Beyond T2 with three-electron density matrices: LiCN, (4e, 6o)

The model geometry is linear, with these bond lengths in Å: C–N 1.17; Li–C 1.91. H is the Coulomb Hamiltonian of 4 electrons in the 6 natural orbitals of a ¹A₁ CASSCF/def2-TZVP solution, with 6 inner orbitals (6 a₁) kept full. This finite model is defined by its integrals in double precision, and its lower bounds say nothing about the continuum.

Orbitals (C2v labels; main atomic weights; outer means beyond the valence shells):
1 (b₁), 2 (b₂): π(C–N); N 2p 54%, C 2p 45%
3 (b₁), 4 (b₂): π*(C–N); C 2p 53%, N 2p 45%
5 (b₁), 6 (b₂): outer π

The determinant Φ with occupations |220000⟩ lies at −99.8102 hartree. E is H's lowest singlet eigenvalue, in millihartree (mEh) from there, and −E will be called the correlation energy. How much of the gap that the two-electron conditions leave do the four three-electron conditions close, and which of them matter?

Energy bounds are rounded outwards (lower ones down, upper ones up). The gaps and percentages that follow come from the printed numbers, and are rounded up where marked ≤.

⟨H⟩ is linear in the one- and two-electron density matrices (the moments), so its minimum under conditions that every state obeys is a lower bound, here certified in interval arithmetic. The minimizing moments are called the optimum. With annihilators a, occupations n = a†a and their total N, ⟨B†B⟩ ≥ 0 for any linear combination B of monomials aa (D), a†a† (Q) or a†a (G). For aaa (T1) or a†aa (T2), the three-electron terms cancel in ⟨B†B + BB†⟩ ≥ 0. The moments are spin-invariant, and obey the sum rules ⟨X(N − 4)⟩ = ⟨XS_z⟩ = 0 for X = 1 or a†a.

Full CI (57 ¹A₁ functions) gives a state Ψ with the leading weights |220000⟩ 0.935, |111100⟩ 0.023, |022000⟩ 0.017, |200200⟩ 0.017, |110011⟩ 0.0027, |002200⟩ 0.0015. Ψ proves E ≤ −89.9372 and is numerically exact, so a lower bound's gap to that is its own slack. With two-electron moments alone:
conditions | E ≥ | gap | gap over −E | seconds
DQG | −93.12 | 3.1828 | 3.5% | 0.2
DQG+T1 | −92.38 | 2.4428 | 2.7% | 0.3
DQG+T1+T2 | −90.274 | 0.3368 | 0.37% | 1.3

T1 and T2 each ask only that a sum of two squares be positive. With three-electron moments as further unknowns, each square can be held positive alone: ⟨B†B⟩ ≥ 0 for B of type aaa (D3) and a†a†a† (Q3), which add up to T1, and a†aa (E3) and a†a†a (F3), which add up to T2. The sum rules, now also with X = a†a†aa, tie the 4 electron triples to the 6 pairs. The unknowns grow from 201 to 1,571, and the new conditions are matrices of these sizes, by spatial symmetry.
operators | b₁ | b₂
D3, Q3, spin 1/2 | 35 | 35
D3, Q3, spin 3/2 | 10 | 10
E3, F3, spin 1/2 | 108 | 108
E3, F3, spin 3/2 | 45 | 45

Each line below adds some of them to DQG+T1+T2. An eigenvalue is the least value of a condition's mean square over B with coefficients of norm 1, and the last column has those below −10⁻⁵ of the conditions left out, at the optimum found. That optimum is uncertified. Its three-electron moments do not enter ⟨H⟩ and need not be unique, so one violated inequality can sometimes be mended at no cost, even where the whole condition cannot.
added | E ≥ | gap over −E | share of the DQG+T1+T2 gap closed | seconds | eigenvalues
D3 and Q3 | −90.218 | 0.31% | 17% | 13 | E3 −0.0015, F3 −0.0017
E3 | −89.9373 | ≤ 0.00012% | 99.97% | 9.4 | –
F3 | −90.0123 | 0.084% | 78% | 11 | D3 −0.00039, E3 −0.00049
E3 and F3 | −89.9373 | ≤ 0.00012% | 99.97% | 12 | –
all four | −89.9373 | ≤ 0.00012% | 99.97% | 17 | –

With D3 and Q3, the optimum violates F3, for example on orbitals 1, 2 [π(C–N)] and 3, 4 [π*(C–N)]. Take B₁ = a†₃↑a†₄↓a₂↓, B₂ = a†₃↑a†₄↑a₂↑ and B₃ = a†₁↓a†₃↑a₃↓.
rounded mean of | Ψ | optimum
B₁†B₁ = n₂↓(1−n₃↑)(1−n₄↓) = n₂↓ − n₂↓n₃↑ − n₂↓n₄↓ + n₂↓n₃↑n₄↓ | 0.94516 | 0.94425
B₂†B₂ = n₂↑(1−n₃↑)(1−n₄↑) | 0.94123 | 0.94013
B₃†B₃ = (1−n₁↓)(1−n₃↑)n₃↓ | 0.01091 | 0.01081
B₁†B₂ = −(1−n₃↑)a†₂↓a†₄↑a₄↓a₂↑ | 0.00503 | 0.00469
B₁†B₃ = −(1−n₃↑)a†₁↓a†₂↓a₄↓a₃↓ | −0.05633 | −0.05691
B₂†B₃ = −(1−n₃↑)a†₁↓a†₂↑a₄↑a₃↓ | −0.08287 | −0.08401
For B = 2B₁ + 3B₂ + 32B₃, the last column gives ⟨B†B⟩ = 4×0.94425 + 9×0.94013 + 1024×0.01081 + 12×0.00469 − 128×0.05691 − 192×0.08401 = −0.05051, against 0.36263 in Ψ. T2 lets this pass, because the optimum's ⟨BB†⟩ is about 10, which makes up for it. Imposing this 3×3 block alone gains next to nothing.

With F3, the optimum violates E3, for example on orbitals 3, 4 [π*(C–N)] and 5, 6 [outer π]. Take B₁ = a†₄↓a₄↑a₃↑ and B₂ = a†₄↓a₆↑a₅↑.
rounded mean of | Ψ | optimum
B₁†B₁ = n₃↑n₄↑(1−n₄↓) = n₃↑n₄↑ − n₃↑n₄↑n₄↓ | 0.00349 | 0.00345
B₂†B₂ = (1−n₄↓)n₅↑n₆↑ | 0.00058 | 0.00055
B₁†B₂ = (1−n₄↓)a†₃↑a†₄↑a₆↑a₅↑ | −0.00138 | −0.00149
In the last column the cross term's size exceeds the Cauchy–Schwarz limit √(0.00345×0.00055) = 0.00138. For B = B₁ + 2B₂, ⟨B†B⟩ = 0.00345 + 4×0.00055 − 4×0.00149 = −0.00031, against 0.00029 in Ψ. T2 lets this pass, because the optimum's ⟨BB†⟩ is about 0.13, which makes up for it. Imposing this 2×2 block alone gives E ≥ −90.0120, closing 0.4% of the gap of that rung.

The optima can be compared with Ψ. In this selection, n with no arrow counts both spins, and S is an orbital's spin.
rounded mean of | Ψ | all four | DQG+T1+T2 | DQG
n₁, n₂ | 1.933 | 1.933 | 1.933 | 1.928
n₃, n₄ | 0.061 | 0.061 | 0.062 | 0.067
n₅, n₆ | 0.005 | 0.005 | 0.005 | 0.006
a†₃↑a†₃↓a₁↓a₁↑ | −0.131 | −0.131 | −0.132 | −0.139
a†₅↑a†₅↓a₁↓a₁↑ | −0.034 | −0.034 | −0.034 | −0.039
a†₄↑a†₄↓a₁↓a₁↑ | −0.018 | −0.018 | −0.017 | −0.015
S₁·S₃ | −0.015 | −0.015 | −0.015 | −0.016
S₁·S₂ | −0.007 | −0.007 | −0.008 | −0.009

So −89.9373 ≤ E ≤ −89.9372. The three-electron conditions close the gap to 0.0001 mEh, for 13 times the run time.